A one-dimensional cluster ABCD with contact forces

The real line holds one particle A of mass 3, one particle B of mass 1, one particle C of mass 1 and one particle D of mass 2. H = Σpᵢ²/2mᵢ + Σgᵢⱼδ(xᵢ − xⱼ) over six pairs (ħ = 1), where g(AB) = −4, g(AC) = 2, g(AD) = −1, g(BC) = −4, g(BD) = −1 and g(CD) = −2. Is ABCD stable, and where is the bottom E of its spectrum?

Decimal bounds, including those on the margin of stability, are rounded outwards (lower ones down, upper ones up). Percentages come from the printed bounds.

A pair of reduced mass μ has the cusp exp(−κ|x|), with κ = −μg: κ(AB) = 4 × 3/4 = 3, κ(AC) = −2 × 3/4 = −3/2, κ(AD) = 1 × 6/5 = 6/5, κ(BC) = 4 × 1/2 = 2, κ(BD) = 1 × 2/3 = 2/3 and κ(CD) = 2 × 2/3 = 4/3. So AB is bound at −½ × 3 × 4 = −6, AD is bound at −½ × 6/5 × 1 = −3/5, BC is bound at −½ × 2 × 4 = −4, BD is bound at −½ × 2/3 × 1 = −1/3 and CD is bound at −½ × 4/3 × 2 = −4/3.

Hall–Post: the internal kinetic energy is the sum of the pairs' relative ones with weights (mᵢ + mⱼ)/7, and each weight divides that pair's energy. Dropping the AC repulsion leaves E ≥ −6/(4/7) − (3/5)/(5/7) − 4/(2/7) − (1/3)/(3/7) − (4/3)/(3/7) = −13153/450 ≥ −29.2289.

Barta: E is at least the least Hψ/ψ of any positive ψ. The product ψ of the six cusps cancels every δ, and decays in each gap at the rate a = Σκ of the pairs spanning it. With vᵢ = −∂ᵢ ln ψ/mᵢ, the twelve orderings up to reflection have
ordering | a | v | Hψ/ψ = −Σ½mv² | probability, rounded to sum to 1
ABCD | 27/10, 71/30, 16/5 | −9/10, 1/3, −5/6, 8/5 | −188/45 | 0.1227
ABDC | 27/10, 71/30, 11/6 | −9/10, 1/3, 4/15, 11/6 | −136/45 | 0.2142
ACBD | 27/10, 113/15, 16/5 | −9/10, −29/6, 13/3, 8/5 | −1118/45 | 0.0385
ACDB | 27/10, 113/15, 17/3 | −9/10, −29/6, 14/15, 17/3 | −1342/45 | 0.0218
ADBC | 27/10, 7/2, 11/6 | −9/10, −2/5, 5/3, 11/6 | −40/9 | 0.1448
ADCB | 27/10, 7/2, 17/3 | −9/10, −2/5, −13/6, 17/3 | −178/9 | 0.0469
BACD | 17/3, 71/30, 16/5 | −17/3, 11/10, −5/6, 8/5 | −187/9 | 0.0585
BADC | 17/3, 71/30, 11/6 | −17/3, 11/10, 4/15, 11/6 | −883/45 | 0.1020
BCAD | 17/3, 7/2, 16/5 | −17/3, 13/6, 1/10, 8/5 | −944/45 | 0.0395
BDAC | 17/3, 113/15, 11/6 | −17/3, −14/15, 19/10, 11/6 | −1081/45 | 0.0321
CABD | 11/6, 113/15, 16/5 | −11/6, −19/10, 13/3, 8/5 | −857/45 | 0.0568
CBAD | 11/6, 7/2, 16/5 | −11/6, −5/3, 1/10, 8/5 | −254/45 | 0.1222
The least value, in ACDB, proves E ≥ −1342/45 ≥ −29.8223. The probabilities go as 1/Πa, and averaging with their unrounded values gives E ≤ −10.9253.

The v need not be a gradient. Squaring ∂ᵢ + mᵢvᵢ proves E ≥ −max Σ½mv² whenever the separation speeds of two neighbours, before and after their exchange, add up to at least −2g: 8 for AB, −4 for AC, 2 for AD, 8 for BC, 2 for BD and 4 for CD. The optimum rounds to this, with v reversed and negated in mirror images.
ordering | v | Σ½mv²
ABCD | −2.17, 0.28, 1.58, 2.34 | 13.82635
ABDC | −1.96, 0.89, 0.58, 3.82 | 13.79105
ACBD | −0.43, −4.06, 2.64, 1.34 | 13.79955
ACDB | −0.3, −3.64, 0.41, 3.71 | 13.80995
ADBC | −1.48, −0.69, 1.62, 4.18 | 13.8101
ADCB | −1.04, −0.56, −0.61, 4.83 | 13.7865
BACD | −4.58, 0.97, −0.81, 1.25 | 13.7901
BADC | −4.61, 0.54, 0.35, 2.29 | 13.808
BCAD | −4.41, 2.08, −0.14, 1.38 | 13.82105
BDAC | −4.32, −0.63, 1.56, 0.9 | 13.7835
CABD | −1.38, −1.75, 3.33, 1.64 | 13.78
CBAD | −3.73, −2.22, 0.7, 1.91 | 13.80375
In BADC, for instance, BA has 5.15 + 2.85 = 8 with ABDC, AD has −0.19 + 2.19 = 2 with BDAC and DC has 1.94 + 2.06 = 4 with BACD. Hence E ≥ −13.82635.

For an upper bound, let the rate in a gap depend freely on the two groups that it separates: a = 4 for A–BCD, 5 for B–ACD, 2.7 for C–ABD, 3.5 for D–ABC, 3.6 for AB–CD, 7.1 for AC–BD and 4.5 for AD–BC.
ordering | probability, rounded to sum to 1 | v | Σ½mv² | contacts Σga
ABCD | 0.1031 | −4/3, 0.4, 0.1, 1.75 | 5.814 | −16 − 14.4 − 7 = −37.4
ABDC | 0.1337 | −4/3, 0.4, 0.45, 2.7 | 6.594 | −16 − 3.6 − 5.4 = −25
ACBD | 0.0523 | −4/3, −3.1, 3.6, 1.75 | 17.01 | 8 − 28.4 − 3.5 = −23.9
ACDB | 0.0366 | −4/3, −3.1, 1.05, 5 | 21.07 | 8 − 14.2 − 5 = −11.2
ADBC | 0.1070 | −4/3, −0.25, 1.8, 2.7 | 7.994 | −4 − 4.5 − 10.8 = −19.3
ADCB | 0.0578 | −4/3, −0.25, −0.5, 5 | 15.35 | −4 − 9 − 20 = −33
BACD | 0.0825 | −5, 7/15, 0.1, 1.75 | 15.89 | −20 + 7.2 − 7 = −19.8
BADC | 0.1070 | −5, 7/15, 0.45, 2.7 | 16.67 | −20 − 3.6 − 5.4 = −29
BCAD | 0.0660 | −5, 0.5, 1/3, 1.75 | 15.85 | −20 + 9 − 3.5 = −14.5
BDAC | 0.0542 | −5, −1.05, 22/15, 2.7 | 20.47 | −5 − 7.1 + 5.4 = −6.7
CABD | 0.0775 | −2.7, −22/15, 3.6, 1.75 | 16.41 | 5.4 − 28.4 − 3.5 = −26.5
CBAD | 0.1223 | −2.7, −1.8, 1/3, 1.75 | 8.494 | −10.8 − 18 − 3.5 = −32.3
The unrounded entries give E ≤ −12.4427, and sums of 3, 8 and 24 such functions give −12.5191, −12.7855 and −12.8337 (1.2 s).

Against E ≤ −12.8337, relative gaps are 128% for Hall–Post, 132% for Barta and 7.5% for the unrounded v, whose bound is −13.8008 (30 ms). Dropping the AC repulsion lowers that to −16.266. Uncertified, the optimum's multipliers (and the trial state) give probability 0.091 (0.120) to CBAD, 0.117 (0.116) to BADC and 0.092 (0.115) to ABDC, the trial state's three likeliest orderings, while ⟨δ⟩ is 3.14 (3.05) for AB, 0.70 (1.18) for AC, 1.82 (2.03) for AD, 2.27 (2.07) for BC, 1.92 (1.87) for BD and 1.81 (1.82) for CD.

The same bound on the fragments gives thresholds of at least −9.6327 for D + ABC, at least −7.9156 for C + ABD, −22/3 for AB + CD, at least −6.9358 for A + BCD, −23/5 for AD + BC, at least −1.6693 for B + ACD and −1/3 for AC + BD. So ABCD is stable, by at least 3.2010, or about 25% of |E|.